Positive kernels for the spin-½ chain with Ising couplings (1/r)(1/2)^(r − 1) and short-range XX bonds

Each site n ∈ ℤ has a spin Sₙ of length ½ (ħ = 1), and

H = Σₙ Σᵣ J(r) SᶻₙSᶻₙ₊ᵣ + Σₙ [SˣₙSˣₙ₊₁ + SʸₙSʸₙ₊₁],

with J(r) = (1/r)(1/2)^(r − 1) for every r ≥ 1. Bound the ground-state energy per site, e, with no cut-off on the range.

Bounds are rounded outwards (lower ones down, upper ones up), and each term of a lower bound, such as the self-energy, is rounded down. Gaps and percentages come from the printed numbers.

For a block of ℓ adjacent spins with total spin T, let Q(ℓ) = (Tᶻ)² ≥ 0. Summed over positions, it holds each pair at distance r < ℓ with weight 2(ℓ − r), and each (Sᶻₙ)² with weight ℓ. Since J = 1, 1/4, 1/12, 1/32, 1/80, 1/192, … is convex, the numbers a(ℓ) = [J(ℓ − 1) − 2J(ℓ) + J(ℓ + 1)]/2 are positive: a(4) = 1/60, a(5) = 11/1920, a(6) ≈ 0.00216, a(7) ≈ 0.000860, …. Per site, the sum of a(ℓ)Q(ℓ) over ℓ ≥ 4 is ½G(0) (Sᶻₙ)² + Σᵣ G(r) SᶻₙSᶻₙ₊ᵣ, where G equals J for r ≥ 3 and continues inwards along a straight line, G(2) = 13/96, G(1) = 3/16 and G(0) = 23/96. G is called a positive kernel because this operator is nonnegative. Odd blocks have half-integer spin and Q ≥ 1/4, so it is even at least (1/4)[a(5) + a(7) + …] ≥ 0.0016.

Taking that operator out of H leaves J − G = 13/16 at r = 1 and 11/96 at r = 2, the short-range terms, and the self-energy −(23/192) (Sᶻₙ)² = −23/768. Apart from that constant, this is the sum of the translates of

K = (13/32) (Sᶻ₁Sᶻ₂ + Sᶻ₂Sᶻ₃) + (11/96) Sᶻ₁Sᶻ₃ + (1/2) (Sˣ₁Sˣ₂ + Sʸ₁Sʸ₂ + Sˣ₂Sˣ₃ + Sʸ₂Sʸ₃),

and so at least K's lowest level per site. The sectors of K begin at −0.4626 for total Sᶻ = ±½ (3 states) and 89/384 ≈ 0.232 for ±3/2 (1). So e ≥ −0.4626 − 0.03 + 0.0016 = −0.491.

A matrix-product state of bond dimension 24, with blocks of over 49 spins bounded piecewise by Cauchy–Schwarz, gives e ≤ −0.433. It has ⟨Q(4)⟩ = 0.28, ⟨Q(5)⟩ = 0.31, ⟨Q(6)⟩ = 0.31, ⟨Q(7)⟩ = 0.33 and ⟨Q(12)⟩ = 0.36. Its Σ a(ℓ)[⟨Q(ℓ)⟩ − min Q(ℓ)] over 4 ≤ ℓ ≤ 49 is 0.0060, which is 10% of the gap from −0.433 down to −0.491.

Using only blocks with ℓ ≥ 6 gives G(0), …, G(4) ≈ 0.0490, 0.0417, 0.0344, 0.0271, 0.01979, so J − G ≈ 0.9583, 0.2156, 0.0562, 0.0115. Sharing each remaining term unevenly among its copies on five spins gives

K = 0.1 Sᶻ₁Sᶻ₂ + 0.37915 Sᶻ₂Sᶻ₃ + 0.37915 Sᶻ₃Sᶻ₄ + 0.1 Sᶻ₄Sᶻ₅ + 0.1 Sᶻ₁Sᶻ₃ + 0.0156 Sᶻ₂Sᶻ₄ + 0.1 Sᶻ₃Sᶻ₅ + 0.0281 Sᶻ₁Sᶻ₄ + 0.0281 Sᶻ₂Sᶻ₅ + 0.0115 Sᶻ₁Sᶻ₅ + 0.2 (Sˣ₁Sˣ₂ + Sʸ₁Sʸ₂) + 0.3 (Sˣ₂Sˣ₃ + Sʸ₂Sʸ₃) + 0.3 (Sˣ₃Sˣ₄ + Sʸ₃Sʸ₄) + 0.2 (Sˣ₄Sˣ₅ + Sʸ₄Sʸ₅).

The sectors of K begin at −0.45305 for total Sᶻ = ±½, −0.304 for ±3/2 and 0.3104 for ±5/2. So e ≥ −0.4531 − 0.0062 (self-energy) + 0.0002 (odd blocks) − 0.0001 (rounding of the couplings) = −0.4592.

Below, couplings that fit in a cluster are bounded by minimizing over density matrices with equal left and right marginals. The longer ones are each set to their least value, −0.25 J(r), or absorbed in a kernel that equals J at those distances. It is the straight line, or an optimized one that may hold any squares of weighted sums of 25 adjacent spins and reweight the odd blocks. A gap is the distance to −0.433 as a fraction of |e| ≈ 0.433.

spins | ΣJ beyond the cluster | bond by bond | gap | straight line | gap | optimized | gap | its time
3 | 0.14 | −0.519 | 20% | −0.491 | 13% | −0.491 | 13% | 0.1 s
4 | 0.053 | −0.510 | 18% | −0.491 | 13% | −0.491 | 13% | 0.1 s
5 | 0.022 | −0.463 | 6.9% | −0.458 | 5.8% | −0.458 | 5.8% | 0.2 s
6 | 0.0092 | −0.462 | 6.7% | −0.458 | 5.8% | −0.458 | 5.8% | 0.3 s
7 | 0.0040 | −0.448 | 3.5% | −0.447 | 3.2% | −0.447 | 3.2% | 0.4 s
8 | 0.0018 | −0.448 | 3.5% | −0.447 | 3.2% | −0.447 | 3.2% | 3 s

Altogether −0.447 ≤ e ≤ −0.433. The lower bound comes from the table's optimized entry for seven spins, by a separate certificate that is not printed. On eight spins the treatment of the far bonds hardly matters. The kernels there, and the uncertified means of SᶻₙSᶻₙ₊ᵣ, are:

r | J | straight-line G | optimized G | mean with the optimized G | in the trial state
0 | – | 0.00532 | 0.00737 | – | –
1 | 1.0 | 0.00477 | 0.00677 | −0.138 | −0.134
2 | 0.25 | 0.00423 | 0.00621 | 0.040 | 0.037
3 | 0.083 | 0.00369 | 0.00539 | −0.042 | −0.032
4 | 0.031 | 0.00315 | 0.00446 | 0.029 | 0.019
5 | 0.013 | 0.00260 | 0.00351 | −0.042 | −0.018
6 | 0.0052 | 0.00206 | 0.00260 | 0.040 | 0.013
7 | 0.0022 | 0.00152 | 0.00180 | −0.138 | −0.012